Resonant atoms and molecules on the checkerboard lattice at filling 1

Each site of the infinite checkerboard lattice (a square lattice with both diagonals in every second square) holds any number of atoms a and molecules b, with n = n_a + 2n_b. A site has 4 square bonds and 2 diagonal bonds.
H = −Σ_square K_ij − ¼ Σ_diagonal K_ij + Σ u_i, with K_ij = a_i†a_j + ½b_i†b_j + h.c. and u = 10n(n − 1) − 10n_b − 5(b†a² + h.c.).
Bound e, the lowest energy per site at mean density ⟨n⟩ = 1.

Bounds and percentage ranges are rounded outwards (lower ends down, upper ends up). Gaps and other percentages come from the printed numbers.

Anderson's bound writes H as a sum of overlapping cluster Hamiltonians h, each at least its lowest level. A chemical potential handles the density: replacing u by v = u − 0.5n shifts e by −0.5. Each h conserves N = Σ n, so small N can be diagonalized (levels at or near the minimum are rounded down, to certified floors). For the tail of large N, h is bounded by a sum of one-site floors, since ±K_ij ≤ n_i + n_j, and b†a² + h.c. ≤ 4n_b + ¼n_a(n_a − 1) gives u ≥ −(95/4)n + (35/4)n².
A square bond has h = −K₁₂ + (2/9)(v₁ + v₂). On |b, 0⟩, |a, a⟩, |a², 0⟩ (symmetrized) it is [3/2, 0, −(10/9)√2; 0, −2/9, −2; −(10/9)√2, −2, 38/9]. For N = 0…6 the lowest levels are 0, −1.111, −1.1289, 0.136, 2.102, 8.404, 16.201. For whole n the floor is (35/18)n² − (115/18)n ≥ 8n − 238/9 on each end, so h ≥ 8N − 476/9, which is at least 3.1111 from N = 7 on.
A diagonal bond has 1/4 times the h of a square bond.
So e ≥ 0.5 + 2 × (−1.1289) − 0.2823 ≥ −2.041.

Trial states bound e from above. The best Gutzwiller product of one-site states that was found has probabilities P(0), P(1), … ≈ 0.154, 0.695, 0.149, 0.002, <0.001, … with |⟨a⟩| = 0.70 and |⟨b⟩| = 0.13. From its unrounded amplitudes, on-site energy 1.428 and hopping −2.252 give e ≤ −0.824. Products of clusters of 2 sites, holding 1/4 of the square bonds, give −0.852. Those of 3 sites, holding 1/3 of the square bonds and 1/3 of the diagonal bonds, give −0.865. Those of 4 sites, holding 1/2 of the square bonds and 1/2 of the diagonal bonds, give −0.891.

In the table, a cluster's bonds first have equal weights within a class, each with its share of its ends. Then each u, n and bond gets its own weight. The chemical potential is optimized for every entry. Sectors up to the listed N (lower for a row's smaller clusters) are certified one by one, on symmetric states, which hold the lowest level by Perron–Frobenius. A 4-clique is four mutually bonded sites. Gaps from the reweighted bounds to −0.891 are relative to T = 2.29, the size of the hopping energy in the cluster product.
clusters | sites | N ≤ | states in the largest sector | e ≥ (equal) | e ≥ (reweighted) | gap | seconds
bonds | 2, 2 | 18 | 195 | −2.040 | −2.040 | 50% | 0.6
pairs of adjacent bonds of one class | 3, 3 | 11 | 458 | −1.643 | −1.631 | 32% | 0.9
triangles | 3 | 11 | 458 | −1.607 | −1.602 | 31% | 0.5
4-rings + diagonal bonds | 4, 2 | 14 | 2028 | −1.506 | −1.505 | 27% | 0.8
4-cliques | 4 | 14 | 2028 | −1.403 | −1.403 | 22% | 0.6

At the optimum the 4-site cluster has N = 4, and P(n) ≈ 0.121, 0.759, 0.118, 0.002, <0.001, …, against 0.149, 0.704, 0.145, 0.002, <0.001, … in the cluster product. Thus −1.403 ≤ e ≤ −0.891, and the Gutzwiller bound is too high by 2.9% to 26% of T.

With the hopping scaled by s, using reweighted 4-cliques:
s | e ≥ | Gutzwiller e ≤
1/4 | −0.077 | 0.000
1/2 | −0.337 | −0.019
3/4 | −0.793 | −0.324
5/4 | −2.118 | −1.436
3/2 | −2.906 | −2.130
2 | −4.633 | −3.696
As e is concave in s, the true hopping energy at s = 1 is at least (−4.633 + 0.891)/1 = −3.742 and at most (−0.891 + 0.337)/0.5 = −1.108.